Ground-state energy in 6 dimensions of matter with the softened repulsion 1/(r² + 1)⁵

Identical classical particles lie in 6 dimensions at mean density 1, with the pair energy v(r) = 1/(r² + 1)⁵. Bound e₀, the infimum of the energy per particle e over all periodic configurations, with any cell and any number of particles in it.

Bounds are rounded outwards (lower ones down, upper ones up). Gaps come from the printed bounds.

The potential is a mixture of Gaussians, v = ∫ exp(−τr²) dμ with dμ = τ⁴ exp(−τ) dτ/Γ(5). Each is positive and has a positive transform, so it contributes at least the larger of 0 and [(π/τ)³ − 1]/2. So split v at τ = π into the narrow part s and the wide part w, with ŵ(k) = ∫₀^π (π/τ)³ exp(−π²k²/τ) dμ. Poisson summation gives
e = b + ½ Σ n s(r) + ½ Σ m ŵ(k),
where n is the mean number of partners at distance r, m ≥ 0 is the Bragg intensity at |k| > 0 (1 for each reciprocal vector of a lattice), and transforms use exp(−2πik·x). Both sums are nonnegative, as in Onsager's argument, so e₀ ≥ b = [ŵ(0) − w(0)]/2 ≈ (1.060706 − 0.209063)/2, which rounds down to 0.425821.

The lowest six of 8 crystals, with both sums taken over all shells and their tails bounded:
crystal | first two r (n) | ½ Σ n s | first two k (m) | ½ Σ m ŵ | e, at most
E₆ | 1.29 (72), 1.825 (270) | 0.021666 | 1.265 (54), 1.55 (72) | 0.019927 | 0.46742
E₆* | 1.265 (54), 1.55 (72) | 0.021955 | 1.29 (72), 1.825 (270) | 0.019682 | 0.46746
D₆⁺ | 1.225 (32), 1.414 (60) | 0.023062 | 1.225 (32), 1.414 (60) | 0.020906 | 0.46979
D₆ | 1.26 (60), 1.782 (252) | 0.02428 | 1.122 (12), 1.375 (64) | 0.02334 | 0.47345
D₆* | 1.122 (12), 1.375 (64) | 0.025856 | 1.26 (60), 1.782 (252) | 0.022002 | 0.47368
A₆ | 1.203 (42), 1.701 (210) | 0.02935 | 1.089 (14), 1.406 (42) | 0.02865 | 0.48383

The sums can't both be small. For any radial Schwartz function g, Σ n g(r) − Σ m ĝ(k) = ĝ(0) − g(0), so g ≤ s and ĝ ≥ −ŵ give Cohn and Kumar's bound e₀ ≥ b + [ĝ(0) − g(0)]/2. One shell, the same in r and k, satisfies this identity for every cubic in x = πr² times e⁻ˣ if 2x² − 15x + 20 = 0 and n = m = eˣ/((2/3)x − 1). The larger root is x = 5.766, so r = 1.3547 and n = 112.2. A cubic can thus gain at most (112.2/2)(0.0003175 + 0.0002899), which rounds up to 0.0341. With x = πr² and y = πk², the transform takes x, x², x³ times e⁻ˣ to 3 − y, 12 − 8y + y², 60 − 60y + 15y² − y³ times e⁻ʸ. So
g = (−0.0276 + 0.0062x + 0.0125x² − 0.00169x³) e⁻ˣ has
ĝ = (0.0396 − 0.0048y − 0.01285y² + 0.00169y³) e⁻ʸ.
Interval arithmetic proves both inequalities for this pair, which gains 0.0336: e₀ ≥ 0.4594.

Optimized polynomials, verified in the same way. Gaps are relative to the correlation energy, 0.1786, by which the upper bound undercuts the 0.646 of uncorrelated particles. The shells (uncertified) are the first with a weight over 0.001 in the relaxed optimum, the cheapest n, m ≥ 0 that obey Poisson's formula to that degree. No configuration need have them.
degree | r (n) | k (m) | lower bound | gap | seconds
3 | 1.355 (112) | 1.355 (112) | 0.45990 | 4.2% | 0.06
7 | 1.321 (89), 2 (670) | 1.321 (89), 2 (670) | 0.46358 | 2.2% | 0.08
11 | 1.317 (86.1), 1.957 (518) | 1.317 (86.1), 1.957 (518) | 0.46406 | 1.9% | 0.1
19 | 1.315 (85.3), 1.943 (470) | 1.315 (85.3), 1.943 (470) | 0.46419 | 1.8% | 0.2
31 | 1.315 (85.3), 1.942 (467) | 1.315 (85.3), 1.942 (467) | 0.46420 | 1.8% | 0.2
So 0.46420 ≤ e₀ ≤ 0.46742.

On the E₆ crystal, the slack n (s − g)/2 or m (ŵ + ĝ)/2 of the last g is shared as 5.9% at r = 1.29, 12.5% at r = 1.825, 2.8% at r = 2.235, 20.6% at k = 1.265, 53.9% at k = 1.55, 1.5% at k = 2.001 and 2.8% farther out.

With the g of degree 31, Σ n (s − g) is at most twice the gap of 0.00322 in any configuration at least as good as the best crystal here. For r ≤ 1.05, s − g ≥ 0.0025, so a particle averages at most 2.6 partners there, where an ideal gas has 6.9.